Lowest level of a polyomino of 17 squares with hard, free and attractive walls

A · · · ·
B C D E ·
F G H I J
K L M N ·
O · P Q ·

In the union of these 17 unit squares, a particle has the energy ∫|∇ψ|² + ∮αψ², so that ∂ψ/∂n + αψ = 0 on the boundary. Here α = −0.5 along the right of J and the bottom of J; α = 0 (free, or Neumann) along the right of O, the right of A and the top of J; and α = ∞ (hard, ψ = 0) on every other wall. Bound the lowest eigenvalue λ, in the continuum, and decide its sign. Where is the coarse lower bound's slack?

Bounds are rounded outwards (lower ones down, upper ones up). Gaps come from the printed numbers.

Along a straight run of squares, the energy per unit probability is at least the lowest level of an interval with the same length and end coefficients.

direction | runs | length | α at the ends | level ≥
along x | A, O | 1 | 0, ∞ | 2.467
along x | BCDE, KLMN | 4 | ∞, ∞ | 0.616
along x | FGHIJ | 5 | −0.5, ∞ | −0.243
along x | PQ | 2 | ∞, ∞ | 2.467
along y | ABFKO | 5 | ∞, ∞ | 0.394
along y | CGL | 3 | ∞, ∞ | 1.096
along y | DHMP, EINQ | 4 | ∞, ∞ | 0.616
along y | J | 1 | −0.5, 0 | −0.596

No square's two runs are cheaper than J's, so slicing gives λ ≥ −0.839.

From above, try a piecewise bilinear ψ with these corner values:

 0  0  ·  ·  ·  ·
 0  0  0  0  0  ·
 0  0  0  0  0 13
 0  0  0  0  0 17
 0  0  0  0  0  ·
 0  0  0  0  0  ·

Summed over A to Q, ∫|∇ψ|² = (0 + 0 + 0 + 0 + 0 + 0 + 0 + 0 + 0 + 1390 + 0 + 0 + 0 + 0 + 0 + 0 + 0)/6 = 695/3 and ∫ψ² = (0 + 0 + 0 + 0 + 0 + 0 + 0 + 0 + 0 + 2716 + 0 + 0 + 0 + 0 + 0 + 0 + 0)/36 = 679/9. The integral of ψ² is 968/3 where α = −0.5. So λ ≤ 633/679 ≤ 0.9323.

Hersch's method gives each shared edge its own number p, and adds p∫ψ² over that edge to the energy on one side and −p∫ψ² on the other, which changes nothing in total. Each square then separates into intervals with these Robin coefficients at their ends (α at walls), and λ is at least the lowest square's level. The table gives each interval's two coefficients and its ground state, with rounded constants and coordinates measured within the square, and adds up the exact levels, each rounded down.

square | x ends: ground state | y ends: ground state | level ≥
A | (∞, 0): sin(πx/2) | (−1.7, ∞): sinh(1.55(1−y)) | 2.467 − 2.418 = 0.049
B | (∞, −1.1): sinh(0.553x) | (−0.6, 1.7): sin(0.242(1−y) + 0.14) | −0.307 + 0.058 = −0.249
C | (1.1, −1): sinh(0.985x + 1.4) | (−0.7, ∞): sin(0.921(1−y)) | −0.970 + 0.847 = −0.123
D | (1, −1.5): cosh(1.53x + 0.78) | (−0.2, ∞): sin(1.43(1−y)) | −2.341 + 2.050 = −0.291
E | (1.5, ∞): sin(2.17(1−x)) | (−2.3, ∞): sinh(2.25(1−y)) | 4.728 − 5.060 = −0.332
F | (∞, −1.4): sinh(1.14x) | (0.6, 0.6): cos(1.04y − 0.52) | −1.301 + 1.089 = −0.212
G | (1.4, −1.1): sinh(1.07x + 1.0) | (0.3, 0.7): cos(0.945y − 0.31) | −1.135 + 0.892 = −0.243
H | (1.1, −0.7): sinh(0.572x + 0.58) | (0, 0.2): cos(0.433y) | −0.328 + 0.187 = −0.141
I | (0.7, −1.8): cosh(1.84x + 0.40) | (2.1, 2.3): cos(1.78y − 0.87) | −3.390 + 3.168 = −0.222
J | (1.8, −0.5): sin(0.527x + 0.28) | (−0.5, 0): cosh(0.772(1−y)) | 0.277 − 0.596 = −0.319
K | (∞, −1.1): sinh(0.553x) | (1.7, −0.6): sin(0.242y + 0.14) | −0.307 + 0.058 = −0.249
L | (1.1, −1.4): cosh(1.42x + 1.0) | (∞, −0.3): sin(1.35y) | −2.020 + 1.829 = −0.191
M | (1.4, −1.2): sinh(1.18x + 1.2) | (2, 0): cos(1.08(1−y)) | −1.395 + 1.159 = −0.236
N | (1.2, ∞): sin(2.09(1−x)) | (1.5, −2.1): cosh(2.11y + 0.89) | 4.375 − 4.455 = −0.080
O | (∞, 0): sin(πx/2) | (∞, −1.7): sinh(1.55y) | 2.467 − 2.418 = 0.049
P | (∞, 0.5): sin(1.84x) | (∞, −2): sinh(1.92y) | 3.373 − 3.668 = −0.295
Q | (−0.5, ∞): sin(1.17(1−x)) | (∞, −1.5): sinh(1.29y) | 1.358 − 1.659 = −0.301

Hence λ ≥ −0.332, set by E. Subdividing tightens this. Each row below uses the optimal p on its grid for the lower bound, and Rayleigh–Ritz with piecewise biquadratic functions for the upper one. The best trial state's kinetic energy is 1.61. Graded parts grow as 1:3:5:… from both ends.

parts per side | numbers p | functions | lower | upper | gap/kinetic energy | time
1 | 23 | 54 | −0.308 | 0.219 | 33% | 6 ms
2 equal | 114 | 246 | −0.254 | 0.147 | 25% | 20 ms
4 graded | 500 | 1038 | −0.138 | 0.051 | 12% | 40 ms
8 graded | 2088 | 4254 | −0.0709 | 0.0129 | 5.2% | 0.2 s
16 graded | 8528 | 17214 | −0.0375 | −0.0017 | 2.2% | 0.9 s

The attraction pulls λ below zero, which row 5 above is the first to prove.

With undivided squares, the best p makes all 17 levels equal, and their Lagrange multipliers act as probabilities. On the best trial state the 17 inequalities have a total slack of −0.0017 − (−0.308) ≈ 0.31. The shares, uncertified, are:

square | multiplier | trial probability | slack
J | 90.3% | 94.9% | 60.9%
I | 6.8% | 4.0% | 23.0%
H | 0.6% | 0.3% | 0.2%
N | 0.8% | 0.3% | 8.9%
E | 0.7% | 0.2% | 6.6%
the other twelve together | 0.8% | 0.3% | 0.4%